A band-filling lower bound for the infinite-U Hubbard model on the tetrahelix at n = 2/3

Spin-½ electrons move on an infinite one-dimensional lattice, and the operators c are projected so that no site is doubly occupied. The bonds are of three types:
  α (first neighbours): j–(j+1), with t = 1
  β (second neighbours): j–(j+2), with t = 0.5
  γ (third neighbours): j–(j+3), with t = 1
Each site has six bonds.

  H = −Σ_bonds t T_ij,

with T_ij = Σ_σ (c†_iσ c_jσ + h.c.) and n_i = n_i↑ + n_i↓. There are n = 2/3 electrons per site, and e is the ground-state energy per site. How well does Pauli's principle for the projected operators bound e?

Bounds are rounded outwards (lower ones down, upper ones up), and a tiny safety margin can shift even round values. Gaps and percentages come from the printed numbers.

All sites are equivalent, so a ground state averaged over lattice symmetries and spin rotations has ⟨n_iσ⟩ = 1/3. The projected operators obey {c_iσ, c†_jσ} = δ_ij (1 − n_i,−σ), so a level ε of the hopping matrix holds at most 2/3 of an electron of each spin. For any μ,
  e ≥ (2/3)μ + 2 avg f(ε), with f = min(0, τ) and τ = (2/3)(ε − μ),
where avg is the mean over the levels.

The band is ε = −2 cos k − cos 2k − 2 cos 3k. Let w sum the products of t over the walks of j steps from the origin to each site. By j:
    1: 1 on (−3), (−1), (1), (3); 0.5 on (−2), (2). Σw² = 4.5.
    2: 4.5 on (0); 3 on (−2), (2); 2.25 on (−4), (4); 2 on (−1), (1); 1 on (−6), (−5), (−3), (3), (5), (6). Σw² = 62.375.
    3: 14.25 on (−1), (1); 12.25 on (−3), (3); 9.375 on (−2), (2); 9 on (0); 6.75 on (−5), (5); 6 on (−4), (4); 3.75 on (−7), (7); 3.125 on (−6), (6); 1.5 on (−8), (8); 1 on (−9), (9). Σw² = 1180.3125.
    4: 62.375 on (0); 55 on (−2), (2); 47 on (−1), (1); 43.25 on (−4), (4); 38 on (−3), (3); 28 on (−5), (5); 27.5 on (−6), (6); 14.5 on (−7), (7); 13.0625 on (−8), (8); 6.5 on (−9), (9); 5.5 on (−10), (10); 2 on (−11), (11); 1 on (−12), (12). Σw² ≈ 24985.
The moment M_j = avg ε^j is (−1)^j w at the start, and M_2j = Σw². These and longer walks give M_1 = 0, M_2 = 4.5, M_3 = −9, M_4 = 62.375, M_5 = −225, M_6 = 1180.3125, M_7 ≈ −5092.9 and M_8 ≈ 24985. Numbers marked ≈ are rounded from exact fractions, which the later steps use.

A site's |t| add up to 5, so x = ε/5 lies in [−1, 1], and any polynomial p(x) ≤ f there gives a bound. It suffices that p ≤ 0 and p ≤ τ, which exact root isolation confirms. The mean of x^j is M_j/5^j.
  μ = 0: τ = (2/3)ε, p = −1.963x² + 1.667x − 0.354, and 0 + 2(−0.354 − 1.963 × 0.18) gives e ≥ −1.4147.
  μ = 0.8: τ = (2/3)ε − 8/15, p = −1.104x⁴ − 2.647x³ − 2.064x² + 2.762x − 0.585, and 8/15 + 2(−0.585 − 2.064 × 0.18 − 2.647 × (−0.072) − 1.104 × 0.0998) gives e ≥ −1.2189.
  μ = 0.3: τ = (2/3)ε − 0.2, p = −3.57x⁶ − 0.226x⁵ + 6.032x⁴ − 0.315x³ − 4.233x² + 2.115x − 0.292, and 0.2 + 2(−0.292 − 4.233 × 0.18 − 0.315 × (−0.072) + 6.032 × 0.0998 − 0.226 × (−0.072) − 3.57 × 0.07554) gives e ≥ −1.1654.
For the last, with each entry rounded from its exact value:
ε | τ | f | p
−5 | −3.533 | −3.533 | −3.637
−3.75 | −2.700 | −2.700 | −2.800
−2.5 | −1.867 | −1.867 | −2.040
−1.25 | −1.033 | −1.033 | −1.057
0 | −0.200 | −0.200 | −0.292
1.25 | 0.633 | 0 | −0.010
2.5 | 1.467 | 0 | −0.018
3.75 | 2.300 | 0 | −0.0002
5 | 3.133 | 0 | −0.489

Upper bounds come from trial states. Uncorrelated sites, filled at random, have energy 0. A Fermi sea with one fixed spin direction on each site (a net spin of 0.33 per site) gives e ≤ −0.6625. Matrix-product states of bond dimension 16, 40 and 100 give e ≤ −0.7937, −0.8122 and −0.8225. A gap is the distance from a lower bound to −0.8225, relative to the energy 0.8225 gained over the uncorrelated sites.

Higher degrees use longer walks:
highest degree allowed | μ | lower bound | gap | seconds
2 | 0 | −1.4147 | 72% | 0.1
4 | 0.8 | −1.2189 | 48% | 0.1
6 | 0.3 | −1.1654 | 42% | 0.2
8 | 0.48 | −1.1074 | 35% | 0.2
12 | 0.38 | −1.0905 | 33% | 0.3
16 | 0.36 | −1.0842 | 32% | 0.9
24 | 0.41 | −1.0762 | 31% | 1

Without the projection, the degree-24 bound on the free band is −1.6202, a gap of 97%. The table's last row closes 68% of that.

Anderson's bound instead spreads one cell of H − μN over equivalent terms of an operator h on the sites 0 1 2 3 4 5, numbered from 1, and takes its lowest level over all particle numbers. The best weights, at μ = 2.32, round to
  h = −0.38(T_12 + T_56)/2 − 0.52(T_23 + T_45)/2 − 0.1 T_34 − 0.22(T_13 + T_46)/2 − 0.28(T_24 + T_35)/2 − 0.57(T_14 + T_36)/2 − 0.43 T_25 − 0.57(n_1 + n_6)/2 − 0.87(n_2 + n_5)/2 − 0.88(n_3 + n_4)/2.
With 0, 1, 2, … electrons the lowest levels are about 0.00, −1.28, −2.17, −2.49, −2.585, −2.582, −2.32. The proved minimum gives e ≥ −2.5850 + 2.32 × 2/3 ≥ −1.0384. A separate certificate, not shown, has less rounded coefficients, and its own minimum over all particle numbers gives −1.0378.
Below, n varies, and new upper bounds are from mean-field states.
n | no projection | degree 24 | cluster | upper bound
1/8 | −0.6073 | −0.6048 | −0.6251 | −0.5522
1/4 | −1.1070 | −1.0659 | −1.0965 | −0.7643
1/2 | −1.5462 | −1.2142 | −1.2533 | −0.7997
2/3 | −1.6202 | −1.0762 | −1.0378 | −0.8225
3/4 | −1.6379 | −0.9265 | −0.8218 | −0.5443
7/8 | −1.6432 | −0.5698 | −0.4352 | −0.3271
The cluster beats the degree-24 bound at n = 2/3, 3/4 and 7/8.

Result: −1.0378 ≤ e ≤ −0.8225, a gap of 26%. The lower bound comes from the separate certificate for the cluster. The best mean-field energy found, −0.6625, is too high by 0.1600 to 0.3753.